Sums of squares for a spin-½ chain of period two with XZX, ZXZ, X and Z terms

Each cell n ∈ ℤ has two spins ½, with Pauli matrices (Xₙ, Yₙ, Zₙ) and (X′ₙ, Y′ₙ, Z′ₙ), and

H = Σₙ [X′ₙZₙ₊₁X′ₙ₊₁ − 0.25 Z′ₙXₙ₊₁Z′ₙ₊₁ − X′ₙ − Zₙ].

Bound the ground-state energy per cell, e, by writing H as a constant plus squares.

Bounds are rounded outwards (lower ones down, upper ones up). Gaps come from the printed numbers.

Term by term, e ≥ −3.25. Anticommuting terms do better: (X′₁Z₂X′₂ − 0.25Z′₁X₂Z′₂)² = 1.0625, which leaves −Z₁ and −X′₁, so e ≥ −1 − 1 − √1.0625 ≥ −3.031.

A square A†A has a nonnegative mean, and a Pauli string's lies in [−1, 1]. Write ≃ for equality once summed over translates.
A = 8 − 2X′₁ − 4Z₂ − 2X′₂ + 4X′₁Z₂X′₂ − Z′₁X₂Z′₂ has A†A = 105 − 32X′₁ − 64Z₂ − 32X′₂ − 24X′₁X′₂ + 64X′₁Z₂X′₂ − 16Z′₁X₂Z′₂ ≃ 105 − 64Z₁ − 64X′₁ − 24X′₁X′₂ + 64X′₁Z₂X′₂ − 16Z′₁X₂Z′₂.
The summand of H is then ≃ 0.015625 A†A − 1.640625 + 0.375 X′₁X′₂, so e ≥ −1.640625 − 0.375 = −2.015625.

Matrix-product states of bond dimension χ give e ≤ −2.007834 (χ = 2) and −2.007835 (χ = 4 to 32). The best product state found has −2.000000, which puts the correlation energy at about 0.007835. Gaps to −2.007835 below are fractions of that.

A semidefinite program finds the best squares built from all strings, of limited length, in a window of sites (ordered 1, 1′, 2, …), with leftover terms of H bounded by their size:

most factors | most sites spanned | window | strings | e ≥ | gap | time
1 | 1 | 4 | 13 | −3.25 | 159× | 0.02 s
1 | 1 | 12 | 37 | −3.25 | 159× | 0.02 s
2 | 2 | 4 | 40 | −2.158 | 19× | 0.03 s
2 | 2 | 10 | 112 | −2.158 | 19× | 0.04 s
2 | 3 | 6 | 100 | −2.0105 | 34% | 0.05 s
3 | 3 | 4 | 112 | −2.0156 | 99% | 0.04 s
3 | 3 | 6 | 208 | −2.00867 | 11% | 0.1 s
2 | 3 | 10 | 184 | −2.0105 | 34% | 0.07 s
3 | 3 | 8 | 304 | −2.007839 | 0.051% | 0.2 s
3 | 3 | 12 | 496 | −2.007837 | 0.026% | 0.5 s

So −2.007837 ≤ e ≤ −2.007835. The lower bound comes from the row (3, 3, 12), by a separate certificate that is not printed.

uncertified mean | best row's optimum | trial state
X′ₙZₙ₊₁X′ₙ₊₁ | −0.994 | −0.994
Z′ₙXₙ₊₁Z′ₙ₊₁ | 0.063 | 0.063
X′ₙ | 0.00003 | 0.00003
Zₙ | 0.998 | 0.998
X′ₙX′ₙ₊₁ | −0.996 | −0.996